Bounds on the magnetization curve of the spin-3/2 Heisenberg antiferromagnet on the Union Jack lattice, J = (1/3, 1)

Spins 3/2 sit on the infinite Union Jack lattice (the dual of the tiling 4.8²). Its 2D cell has two sites (A, B), and A(1,0) is A shifted by (1,0) cells. Each cell's six bonds form two symmetry classes:
class 1, J₁ = 1/3: A–A(1,0), A–A(0,1) (making a connected net)
class 2, J₂ = 1: A–B, A–B(1,0), A–B(0,−1), A–B(1,−1) (making a connected net)
H = Σ J Sᵢ·Sⱼ − h Σ Sᶻᵢ counts each bond once, with ħ = 1. Bound the ground-state energy per site e at every h ≥ 0, and the field h* at which all spins become polarized.

Decimal bounds and ranges are rounded outwards (lower ends down, upper ends up). Gaps come from the rounded bounds.

Let c₁, c₂ be the mean of ⟨S·S⟩ over each class, and m that of ⟨Sᶻ⟩, which by site letter is m = (1/2)m(A) + (1/2)m(B). Then e = (1/3)c₁ + 2c₂ − hm. A piece with total spin T has Tᶻ ≤ T, so any rising line under its levels, plotted against T, is an operator inequality in Tᶻ. Averaged over the piece's symmetry copies, it holds for these means in any state. S₁, S₂, … are a piece's spins as listed, and a sum of spins shares its letter with its quantum number.

The bond A–A(1,0) has levels −15/4, −11/4, −3/4, 9/4 at T = 0, 1, 2, 3, so c₁ ≥ max[−15/4, 2m(A) − 15/4, 4m(A) − 19/4, 6m(A) − 27/4].
The bond A–B likewise gives c₂ ≥ max[−15/4, m(A) + m(B) − 15/4, 2m(A) + 2m(B) − 19/4, 3m(A) + 3m(B) − 27/4].
(a) On the braced square {B(1,0), B(1,−1), A, A(1,0)}, K = S₁+S₂, L = S₃+S₄ and T = K+L give 3K·L + 4S₃·S₄ = (3/2)T(T+1) + (1/2)L(L+1) − (3/2)K(K+1) − 15. Its lowest level for each T is −27, −27, −23, −15, −2, 15, 36 at T = 0, 1, 2, 3, 4, 5, 6, and Tᶻ averages to 2m(A) + 2m(B). So
  4c₁ + 12c₂ ≥ max[−27, 8m(A) + 8m(B) − 31, 16m(A) + 16m(B) − 39, 26m(A) + 26m(B) − 54, 34m(A) + 34m(B) − 70, 42m(A) + 42m(B) − 90].
(b) On the square {A, A(1,0), B(1,0), B(1,−1)} (opposite corners first), K = S₁+S₂, L = S₃+S₄ and T = K+L give K·L = (1/2)T(T+1) − (1/2)L(L+1) − (1/2)K(K+1). Its lowest level for each T is −12, −11, −9, −6, −2, 3, 9 at T = 0, 1, 2, 3, 4, 5, 6, and Tᶻ averages to 2m(A) + 2m(B). So
  4c₂ ≥ max[−12, 2m(A) + 2m(B) − 12, 4m(A) + 4m(B) − 13, 6m(A) + 6m(B) − 15, 8m(A) + 8m(B) − 18, 10m(A) + 10m(B) − 22, 12m(A) + 12m(B) − 27].
(c) On the bow tie {B, A, A(0,1), A(−1,0), A(−1,1)}, K = S₂+S₃, L = S₄+S₅, M = K+L and T = S₁+M give 2S₁·M + S₄·S₅ + S₂·S₃ = T(T+1) − M(M+1) + (1/2)L(L+1) + (1/2)K(K+1) − 45/4. Its lowest level for each T is −29/2, −31/2, −33/2, −33/2, −33/2, −11/2, 15/2, 45/2 at T = 1/2, 3/2, 5/2, 7/2, 9/2, 11/2, 13/2, 15/2, and Tᶻ averages to 4m(A) + m(B). So
  2c₁ + 8c₂ ≥ max[−33/2, 44m(A) + 11m(B) − 66, 52m(A) + 13m(B) − 77, 60m(A) + 15m(B) − 90].

Minimizing e under these, with c₁ ≤ 9/4, c₂ ≤ 9/4, |m(A)| ≤ 3/2 and |m(B)| ≤ 3/2, gives a broken line:
h | optimal c₁, c₂ | optimal m(A), m(B) | e ≥
0 to 4/3 | 9/4, −21/8 | 31/24, −2/3 | −9/2 − (5/16)h
4/3 to 10/3 | 13/12, −7/3 | 43/36, −5/18 | −155/36 − (11/24)h
10/3 to 17/3 | 1, −9/4 | 13/11, −2/11 | −25/6 − (1/2)h
17/3 to 25/3 | 3/4, −3/2 | 13/11, 7/22 | −11/4 − (3/4)h
25/3 to 32/3 | 1, −1/2 | 49/39, 29/39 | −2/3 − h
32/3 to 13 | 3/2, 3/4 | 41/30, 17/15 | 2 − (5/4)h
above 13 | 9/4, 9/4 | 3/2, 3/2 | 21/4 − (3/2)h
As e is concave in h, and its slope is at least −3/2, only the corners need proof, each by a positive combination of the inequalities. For example:
  h = 0: e = (1/6)(−c₁) + (1/2)(c₁ + 4c₂) ≥ −3/8 − 33/8 = −9/2
  h = 17/3: e = (1/3)(c₁ + 3c₂ − 4m(A) − 4m(B)) + (1/2)(2c₂ − 3m(A) − 3m(B)) ≥ −13/4 − 15/4 = −7
  h = 13: e = (c₂ − 3m(A) − 3m(B)) + (1/6)(2c₁ + 6c₂ − 21m(A) − 21m(B)) ≥ −27/4 − 15/2 = −57/4

Trial states give upper bounds. In the cone state the spins have azimuth 0° at A, 180° at B in every cell, and one polar angle θ. So e ≤ −(15/4) sin²θ + (21/4) cos²θ − (3/2)h cos θ, which is least at cos θ = (1/12)h, up to 1.
State 1 has A down and the rest up: c₁ = 9/4, c₂ = −9/4 and m = 0, so e ≤ −15/4.
State 2 has all spins up: c₁ = 9/4, c₂ = 9/4 and m = 3/2, so e ≤ 21/4 − (3/2)h.

The pieces are added one at a time below. Gaps are relative to 3.750, the size of the trial energy at h = 0. The last column is what the inequalities allow once e is at most the trial energy, before that is rounded.
h | e ≥ from bonds | with (a) | with (b) | with (c) | e ≤ | gap | m over its saturated value
0 | −8.750 | −5.250 | −5.250 | −4.500 | −3.750 (state 1) | 20% | ≤ 0.39
2 | −8.750 | −5.750 | −5.500 | −5.223 | −4.000 (cone) | 33% | ≤ 0.53
4 | −8.750 | −6.584 | −6.167 | −6.167 | −4.750 (cone) | 38% | 0.04 to 0.66
6 | −9.750 | −7.625 | −7.250 | −7.250 | −6.000 (cone) | 33% | 0.16 to 0.77
8 | −10.750 | −9.000 | −8.750 | −8.750 | −7.750 (cone) | 27% | 0.28 to 0.87
10 | −12.417 | −10.917 | −10.667 | −10.667 | −10.000 (cone) | 18% | 0.46 to 0.95
12 | −14.417 | −13.000 | −13.000 | −13.000 | −12.750 (state 2) | 6.7% | 0.70 to 1.00

Above h = 13 the lower bound equals the polarized state's energy, so h* ≤ 13. The cone is lower than that state up to h = 12. So 12.000 ≤ h* ≤ 13.000.